N-representability conditions along a potential curve: starting from 8 electrons in 7 orbitals of the anion [CH2-]C=N with its C1–C2 bond stretched to 1.85 Å

We compare three geometries.
A. The anion C₂H₄N⁻ (SMILES [CH2-]C=N, with its heavy atoms numbered from the left), with its C1–C2 bond stretched from 1.36 to 1.85 Å. Bond lengths in Å: C2–N 1.32; C1–H4 1.09.
B. The anion C₂H₄N⁻, with its C1–C2 bond stretched from 1.36 to 2.20 Å. Bond lengths in Å: C2–N 1.32; C1–H4 1.09.
C. The anion C₂H₄N⁻, with its C1–C2 bond stretched from 1.36 to 3.10 Å. Bond lengths in Å: C2–N 1.32; C1–H4 1.09.

We keep 8 electrons in 7 atom-centred combinations of RHF/def2-SVP orbitals, and freeze the other 16. They are 1 = sp(C1→C2), 2 = sp(C2→C1), 3 = sp(C1→H4), 4 = s(H4), 5 = p(C2), 6 = p(N), 7 = p(C1).

H = Σ h_pq E_pq + ½ Σ (pq|rs)(E_pq E_rs − δ_qr E_ps), where E_pq = a_p†a_q + b_p†b_q, and a and b annihilate up and down electrons. Our bounds are for this finite model, defined by these rounded integrals, with h_pq = h_qp, (pq|rs) = (qp|rs) = (rs|pq) and all others zero. Repulsion integrals under 6 were replaced by their mean field. All energies are in millihartree. H leaves out the nuclear repulsion and the frozen electrons' energy, which change with the geometry, so only the gaps can be compared between geometries. Each integral is given at A/B/C.
h11 = −2876/−2689/−2413, h22 = −2654/−2497/−2188, h33 = −2869/−2768/−2594, h44 = −2195/−2127/−2007, h55 = −2306/−2162/−1942, h66 = −1900/−1819/−1691, h77 = −2522/−2413/−2241, h12 = −239/−128/−24, h13 = −131/−127/−100, h14 = −45/−8/36, h23 = −31/−3/−1, h24 = −33/−17/0, h34 = −401/−422/−426, h56 = −122/−121/−120, h57 = −27/−12/−12, h67 = −11/8/4
(11|11) = 711/644/597, (11|22) = 421/356/246, (11|33) = 597/580/573, (11|44) = 353/349/350, (11|55) = 318/275/197, (11|66) = 208/191/153, (11|77) = 517/495/489, (22|22) = 750/696/624, (22|33) = 315/276/201, (22|44) = 225/204/160, (22|55) = 579/555/523, (22|66) = 313/303/290, (22|77) = 312/273/200, (33|33) = 807/807/808, (33|44) = 497/497/497, (33|55) = 250/218/162, (33|66) = 177/160/127, (33|77) = 549/547/557, (44|44) = 783/782/784, (44|55) = 192/172/135, (44|66) = 156/141/114, (44|77) = 359/359/363, (55|55) = 606/606/604, (55|66) = 344/345/346, (55|77) = 257/222/163, (66|66) = 689/697/697, (66|77) = 177/159/126, (77|77) = 512/508/522
(12|12) = 11/10/0, (13|13) = 56/59/65, (14|14) = 9/9/8, (17|17) = 47/38/32, (25|25) = 65/66/66, (34|34) = 14/14/13, (37|37) = 61/64/68, (47|47) = 6/7/7, (56|56) = 6/7/7
(11|12) = 0/−10/−19, (11|13) = 21/23/19, (11|14) = 27/23/18, (11|34) = −20/−15/−10, (11|56) = −8/−6/0, (11|67) = 8/0/0, (22|13) = 19/21/15, (22|14) = 16/13/8, (22|23) = −16/−10/0, (22|34) = −6/0/0, (22|56) = −19/−18/−18, (22|57) = −8/−6/0, (33|12) = −20/−26/−28, (33|13) = 9/0/−6, (33|23) = 13/0/0, (33|34) = 0/0/7, (33|57) = −11/−7/0, (33|67) = 9/0/0, (44|12) = −7/−10/−11, (44|13) = 0/−7/−17, (44|14) = −31/−32/−32, (44|23) = 10/0/0, (44|24) = 0/−7/−7, (44|34) = 18/16/16, (55|12) = −7/−8/0, (55|13) = 13/15/11, (55|14) = 11/9/0, (55|23) = −13/−8/0, (55|56) = −10/−11/−13, (55|57) = −16/−13/0, (66|12) = −8/−9/0, (66|13) = 12/12/8, (66|56) = −11/−14/−16, (66|57) = −10/−7/0, (66|67) = 9/6/0, (77|12) = −6/−11/−16, (77|14) = 12/10/8, (77|23) = 7/0/0, (77|34) = −7/0/0, (77|67) = 6/0/0
(13|23) = −7/−8/−7, (17|25) = 13/9/0, (17|37) = 24/19/13, (25|26) = −8/−7/−7, (25|37) = 6/0/0, (37|47) = 6/7/7

We want one set of conditions that bounds the energy E of the lowest singlet well at all three geometries. Which are needed where? The variational 2-RDM (two-electron reduced density matrix) lower bound, or bootstrap, is a semidefinite program. Its unknowns are the one- and two-body moments (expectation values), and it minimizes ⟨H⟩ under conditions that the true state meets. The moments that it finds, the minimizer, need not be those of any state. They can be taken real, and averaged over spin rotations and the changes of orbitals' signs that leave H unchanged. We start with the sum rules ⟨N⟩ = 8, ⟨E_pq N⟩ = 8⟨E_pq⟩ and ⟨S²⟩ = 0, and with ⟨O†O⟩ ≥ 0 for every O that removes two electrons (the P condition), adds two (Q) or moves one (G). At each step we try further conditions, going on to larger ones, up to a limit, if none gains much. We shortlist them by their results, and from that list keep the cheapest that lowers the largest gap at least two thirds as much as the best.

For orbital 1, say, α1 = a1†a1, β1 = b1†b1, α1′ = 1 − α1, n1 = E11, m1 = 2 − n1, q1 = n1 − 1, S1 is its spin, and s1 projects on single occupation. Numbers are computed in floating point unless they are called proved. Proved bounds are rounded outwards. Unproved energies and gains can be off by 1 in their last digit, as we round them so that they add up. Working uses the printed numbers, an expectation value given without working uses the unrounded moments, and a 0 may be a small number rounded.

The upper bounds come from trial states. Their main configurations are given as the number of electrons in each orbital, with their weights rounded down.
At A, the lowest singlet eigenvector is at −11673.106, with 1111112 15.9%, 1111022 7.9%, 0211112 7.0%, 1120112 5.7%, 1102112 5.6%, 1111121 5.3%.
At B, the lowest singlet eigenvector is at −11083.383, with 1111112 19.6%, 0211112 10.5%, 1111022 7.7%, 1120112 7.2%, 1102112 6.7%, 0211022 5.7%.
At C, the lowest singlet eigenvector is at −10198.764, with 0211112 19.7%, 1111112 15.3%, 0211022 10.3%, 0220112 9.3%, 1120112 5.7%, 1102112 5.2%.

Step 1. P, Q and G leave gaps of 7.942, 10.635 and 18.956.

We look at A. We show a few of the moments, rounded, in units of 10⁻⁵. We mostly pick ones that differ a lot from the trial state's, or that a test below depends on.
moment | meaning | trial state | minimizer
q4q5 | excess electrons in s(H4) times excess electrons in p(C2) | 326 | 870
S1·S5 | spin correlation of sp(C1→C2) and p(C2) | −2349 | −4164
S2·S5 | spin correlation of sp(C2→C1) and p(C2) | 2171 | 3933
S2·S6 | spin correlation of sp(C2→C1) and p(N) | −1255 | −2709
S3·S4 | spin correlation of sp(C1→H4) and s(H4) | −43377 | −43887
E31 | an electron from sp(C1→C2) to sp(C1→H4) | 4792 | 4731
E37² | a pair from p(C1) to sp(C1→H4) | −1046 | −2802
Against the trial state, the minimizer changes the terms of H that move no electrons by −14.21. Among the others, it saves most on moving a pair from p(C1) to sp(C1→H4) (−1.07), then an electron from sp(C1→C2) to sp(C1→H4) (−0.72), then a pair from sp(C1→C2) to sp(C1→H4) (−0.45).

To find the numbered tests, we scan thousands of simple inequalities at the minimizer, and pick a few that it breaks, favouring short ones with a large estimated gain.

(1) X = α3 + α4 − β5 takes integer values, so X(X − 1) ≥ 0.
⟨½X(X − 1)⟩ = ⟨β5 + α3α4 − α3β5 − α4β5⟩ = 46466 + 258 − 24594 − 22234 = −104, which is impossible. The trial state gives 103. Mixing in 104/207 ≈ 50% of the trial state would repair it, so alone it can close at most that much of the gap.

We look at B. The unit is now 10⁻⁴.
moment | meaning | trial state | minimizer
q5 | excess electrons in p(C2) | −1287 | −1130
s6 | p(N) singly occupied | 6265 | 6328
S1·S5 | spin correlation of sp(C1→C2) and p(C2) | −328 | −590
S2·S5 | spin correlation of sp(C2→C1) and p(C2) | 298 | 567
E37² | a pair from p(C1) to sp(C1→H4) | −119 | −312
Against the trial state, the minimizer changes the terms of H that move no electrons by −20.63. Among the others, it saves most on moving a pair from p(C1) to sp(C1→H4) (−1.24), then a pair from sp(C1→C2) to sp(C1→H4) (−0.65), then an electron from sp(C1→C2) to sp(C1→H4) (−0.57).

(2) X = q5 + q6, the electrons in p(C2) and p(N) less 2, takes integer values, so X² ≥ X.
⟨X⟩ = ⟨q5 + q6⟩ = −1130 + 2671 = 1541
⟨X²⟩ = ⟨2 − s5 − s6 + 2 q5q6⟩ = 20000 − 6328 − 6328 + 2(−2941) = 1462
⟨½X(X − 1)⟩ = ½(1462) − ½(1541) = −39.5, which is impossible. The trial state gives 19.2.

We look at C. The unit is now 10⁻³.
moment | meaning | trial state | minimizer
q1 | excess electrons in sp(C1→C2) | −510 | −376
s2 | sp(C2→C1) singly occupied | 388 | 498
S2·S5 | spin correlation of sp(C2→C1) and p(C2) | 28 | 59
S2·S7 | spin correlation of sp(C2→C1) and p(C1) | −1 | −44
E41 | an electron from sp(C1→C2) to s(H4) | −26 | −47
Against the trial state, the minimizer changes the terms of H that move no electrons by −34.63. Among the others, it saves most on moving an electron from sp(C1→C2) to s(H4) (−1.83), then a pair from sp(C2→C1) to p(C2) (−1.67), then a pair from sp(C1→C2) to sp(C1→H4) (−1.46).

Erdahl's T1 condition is ⟨O†O + OO†⟩ ≥ 0 for any sum O of products of three annihilators. The three-body terms cancel.
(3) This tests the amplitude for moving an electron from p(C2) to p(N) with the T1 operators u = b2a5a6, v = a2b5a6 and w = a2a6b6, writing (u,v) for ⟨u†v + vu†⟩.
(u,u) = ⟨β2α5α6 + β2′α5′α6′⟩ = ⟨1 − β2 − α5 − α6 + β2α5 + β2α6 + α5α6⟩ = 0
(v,v) = ⟨α2β5α6 + α2′β5′α6′⟩ = ⟨1 − α2 − β5 − α6 + α2β5 + α2α6 + β5α6⟩ = 290
(w,w) = ⟨α2α6β6 + α2′α6′β6′⟩ = ⟨1 − α2 − α6 − β6 + α2α6 + α2β6 + α6β6⟩ = 234
(u,v) = ⟨−a2†b5†b2a5⟩ = 39
(u,w) = ⟨a2†b6†b2a5⟩ = 5
(v,w) = ⟨b6†b5 − b6†b5α2 − b6†b5α6⟩ = −198
For O = 4u − v − w, (O,O) = 16(0) + 290 + 234 − 8(39) − 8(5) + 2(−198) = −224, which is impossible. The trial state gives 92. So alone it can close at most 224/316 ≈ 71% of the gap.

(4) X = q2 + q5 + q6, the electrons in sp(C2→C1), p(C2) and p(N) less 3, takes integer values, so X² ≥ X.
⟨X⟩ = ⟨q2 + q5 + q6⟩ = 486 + (−153) + 221 = 554
⟨X²⟩ = ⟨3 − s2 − s5 − s6 + 2 q2q5 + 2 q2q6 + 2 q5q6⟩ = 3000 − 498 − 654 − 666 + 2(−169) + 2(134) + 2(−307) = 498
⟨½X(X − 1)⟩ = ½(498) − ½(554) = −28, which is impossible. The trial state gives 11.1. So alone it can close at most 28/39.1 ≈ 72% of the gap.

T2 is like T1, but for products of a creator followed by two annihilators. Braces limit O to some orbitals. Three sets in braces give the orbitals for each of O's three factors. Doublet or quartet limits O to that spin. We can ask that a few orbitals have a positive reduced density matrix, with only the electron numbers and spins that the other orbitals can complete. Its higher moments are new unknowns, shared with any other condition on those orbitals.
A condition's cost is its number of Lagrange multipliers: one for an equation or inequality, and r(r + 1)/2 for each spin block with r rows, which makes 3724 for P, Q and G. Its gain is the rise in the bound when we add it and solve again.
To search for good orbitals for a type of condition, we estimate the gains of many choices at one geometry, solve with up to three of the most promising, and list the best at that geometry. Other candidates may just take the orbitals of a numbered test. In all we solve with 22 conditions, and list 12.
condition | cost | gain at A | gain at B | gain at C | largest gap
(1) alone | 1 | 0.093 | 0.000 | 0.000 | 18.956
(4) alone | 1 | 0.000 | 0.000 | 3.713 | 15.243
(3) alone | 1 | 0.000 | 0.000 | 1.400 | 17.556
density matrix of {5,6} | 15 | 0.000 | 0.138 | 0.008 | 18.948
(2) for every choice of orbitals | 21 | 0.000 | 0.138 | 1.386 | 17.570
T2 on {1,2} | 39 | 0.000 | 0.000 | 0.000 | 18.956
(1) for every choice of orbitals | 105 | 0.093 | 0.000 | 0.308 | 18.648
density matrix of {2,5,6} | 105 | 0.164 | 1.023 | 7.183 | 11.773
quartet T1 on {1,2,3,4,6,7} | 210 | 0.557 | 0.691 | 0.823 | 18.133
T1 on {1,2,5,6} | 220 | 0.128 | 1.120 | 4.958 | 13.998
quartet T1 | 630 | 0.897 | 0.959 | 0.913 | 18.043
T2 on {5,6,7}†{1,2}{5,6,7} | 837 | 0.476 | 1.183 | 3.403 | 15.553
We keep the density matrix of {2,5,6}, and the gaps become 7.778, 9.612 and 11.773.

Step 2. The largest gap is at C. The unit is now 10⁻⁴.
moment | meaning | trial state | minimizer
q1 | excess electrons in sp(C1→C2) | −5103 | −4370
q3 | excess electrons in sp(C1→H4) | 840 | 788
S4·S7 | spin correlation of s(H4) and p(C1) | −2 | −94
S5·S7 | spin correlation of p(C2) and p(C1) | −28 | −213
E21 | an electron from sp(C1→C2) to sp(C2→C1) | 7267 | 7506

(5) This tests the amplitude for moving an electron from sp(C1→C2) to sp(C1→H4) with the T1 operators u = a3a4a7 and v = a1a4a7.
(u,u) = ⟨α3α4α7 + α3′α4′α7′⟩ = ⟨α7′ + α3α4 − α3α7′ − α4α7′⟩ = 662 + 55 − 337 − 355 = 25
(v,v) = ⟨α1α4α7 + α1′α4′α7′⟩ = ⟨α7′ + α1α4 − α1α7′ − α4α7′⟩ = 662 + 1327 − 561 − 355 = 1073
(u,v) = ⟨a3†a1α4 − a3†a1α7′⟩ = 260 − 27 = 233
For O = 5u − v, (O,O) = 25(25) + 1073 − 10(233) = −632, which is impossible. The trial state gives 37.

We solve with 18 conditions, and list 8.
condition | cost | gain at A | gain at B | gain at C | largest gap
(5) alone | 1 | 0.000 | 0.129 | 0.231 | 11.542
quartet T2 on {1,3,4} | 45 | 0.190 | 0.258 | 0.731 | 11.042
quartet T1 on {1,2,3,4,5,7} | 210 | 0.412 | 0.556 | 0.785 | 10.988
quartet T2 on {1,2,3,4} | 300 | 0.832 | 1.201 | 1.556 | 10.217
T2 on {1,2}†{5,6,7}{1,5,6,7} | 543 | 0.264 | 0.578 | 0.293 | 11.480
quartet T1 | 630 | 0.883 | 0.856 | 0.895 | 10.878
T1 on {1,2,3,4,7} | 875 | 1.872 | 1.965 | 2.586 | 9.187
density matrix of {1,3,4,7} | 902 | 2.528 | 2.597 | 2.584 | 9.189
We keep T1 on {1,2,3,4,7}, and the gaps become 5.906, 7.647 and 9.187.

Step 3. The largest gap is at C.
moment | meaning | trial state | minimizer
m7 | holes in p(C1) | 955 | 1416
q1 | excess electrons in sp(C1→C2) | −5103 | −4352
S5·S7 | spin correlation of p(C2) and p(C1) | −28 | −252
E21 | an electron from sp(C1→C2) to sp(C2→C1) | 7267 | 7423
E57 | an electron from p(C1) to p(C2) | 786 | 1706

We solve with 19 conditions, and list 9.
condition | cost | gain at A | gain at B | gain at C | largest gap
density matrix of {1,2,7} | 105 | 0.027 | 0.083 | 0.777 | 8.410
quartet T2 on {1,2,3,4} | 300 | 0.217 | 0.538 | 0.502 | 8.685
quartet T1 | 630 | 0.653 | 0.677 | 0.275 | 8.912
T2 on {1,2}†{1,2,3}{5,6,7} | 837 | 0.431 | 0.908 | 0.812 | 8.375
T1 on {1,2,5,6,7} | 875 | 1.561 | 2.669 | 2.377 | 6.810
density matrix of {2,5,6,7} | 902 | 1.835 | 3.034 | 4.808 | 4.613
density matrices of {1,2,5,6} and {1,2,5,7} | 1804 | 1.668 | 3.489 | 6.014 | 4.238
quartet T2 on {1,2,3,4,5,6}†{1,5,6,7}{2,5,6,7} | 1830 | 1.292 | 2.285 | 1.771 | 7.416
T2 on {1,2,5,6}†{2,5,6}{1,2,5,6} | 2130 | 0.205 | 0.801 | 0.658 | 8.529
We keep the density matrix of {2,5,6,7}, and the gaps become 4.071, 4.613 and 4.379.

Step 4. The largest gap is at B.
moment | meaning | trial state | minimizer
S3·S6 | spin correlation of sp(C1→H4) and p(N) | −14 | −64
S3·S7 | spin correlation of sp(C1→H4) and p(C1) | 33 | 86
S4·S7 | spin correlation of s(H4) and p(C1) | −33 | −83
E37² | a pair from p(C1) to sp(C1→H4) | −119 | −216
E52² | a pair from sp(C2→C1) to p(C2) | −187 | −299

We solve with 18 conditions, and list 7.
condition | cost | gain at A | gain at B | gain at C | largest gap
T2 on {2,5}†{1,7}{2,5,6,7} | 570 | 0.000 | 0.136 | 0.029 | 4.477
quartet T1 | 630 | 0.348 | 0.493 | 0.122 | 4.257
T1 on {1,2,5,6,7} | 875 | 0.252 | 0.428 | 0.541 | 4.185
density matrix of {1,2,3,4} | 902 | 0.878 | 0.993 | 0.996 | 3.620
T1 on {1,2,3,5,6,7} | 2695 | 0.802 | 1.088 | 0.951 | 3.525
quartet T2 on {1,2,3,4,5,6,7}†{1,3,4,5,7}{2,3,4,5,7} | 5565 | 1.649 | 1.747 | 1.977 | 2.866
all of T1 | 6958 | 1.912 | 1.870 | 1.464 | 2.915
We keep quartet T2 on {1,2,3,4,5,6,7}†{1,3,4,5,7}{2,3,4,5,7}, and the gaps become 2.422, 2.866 and 2.402.

Step 5. The largest gap is at B.
moment | meaning | trial state | minimizer
m7 | holes in p(C1) | 1395 | 1537
S1·S4 | spin correlation of sp(C1→C2) and s(H4) | −82 | −128
S2·S4 | spin correlation of sp(C2→C1) and s(H4) | 38 | 78
E57 | an electron from p(C1) to p(C2) | 3592 | 3669
E52² | a pair from sp(C2→C1) to p(C2) | −187 | −237

T2′ extends T2 by letting each of its two squares add its own single annihilators, on any of the same orbitals, to O.
We solve with 16 conditions, and list 9.
condition | cost | gain at A | gain at B | gain at C | largest gap
quartet T1 | 630 | 0.075 | 0.123 | 0.070 | 2.743
density matrix of {1,2,3,4} | 902 | 0.205 | 0.296 | 0.496 | 2.570
quartet T2 on {1,2,5,6,7} | 1275 | 0.022 | 0.037 | 0.132 | 2.829
T2 on {1,2,3,4} | 2380 | 0.003 | 0.020 | 0.064 | 2.846
quartet T2 on {1,2,3,5,6,7} | 4095 | 0.181 | 0.218 | 0.387 | 2.648
all of T1 | 6958 | 0.498 | 0.509 | 0.420 | 2.357
T2′ on {1,2,3,5,6} | 10455 | 0.407 | 0.791 | 1.480 | 2.075
quartet T2 | 10878 | 0.478 | 0.457 | 0.598 | 2.409
T2 on {1,2,3,5,6,7}†{1,2,5,6,7}{1,2,5,6,7} | 13155 | 0.166 | 0.304 | 0.668 | 2.562
We keep T2′ on {1,2,3,5,6}, and the gaps become 2.015, 2.075 and 0.922.

The non-parallelity error, the largest gap less the smallest, has gone from 11.014 to 1.153. For comparison, P, Q and G would leave 2.376, 3.280 and 7.258 with all of T1 at a cost of 6958, or 0.422, 0.544 and 0.706 with all of T2′ at a cost of 74781.

For the conditions that we kept, the Lagrange multipliers write H as a constant plus terms with nonnegative expectation values (a sum-of-squares certificate, too long to print). Rounding them and the trial states, checking in exact arithmetic and rounding the result outwards proves −11675.122 ≤ E(A) ≤ −11673.106, −11085.459 ≤ E(B) ≤ −11083.382 and −10199.687 ≤ E(C) ≤ −10198.764.
Evaluating the certificate in the trial state shows where the remaining gap at B is, rounded so as to add up: 0.043 in P, 0.057 in Q, 0.666 in G, 0.186 in T1 on {1,2,3,4,7}, 0.193 in the density matrix of {2,5,6,7}, 0.460 in quartet T2 on {1,2,3,4,5,6,7}†{1,3,4,5,7}{2,3,4,5,7} and 0.470 in T2′ on {1,2,3,5,6}. The other condition has under 0.001.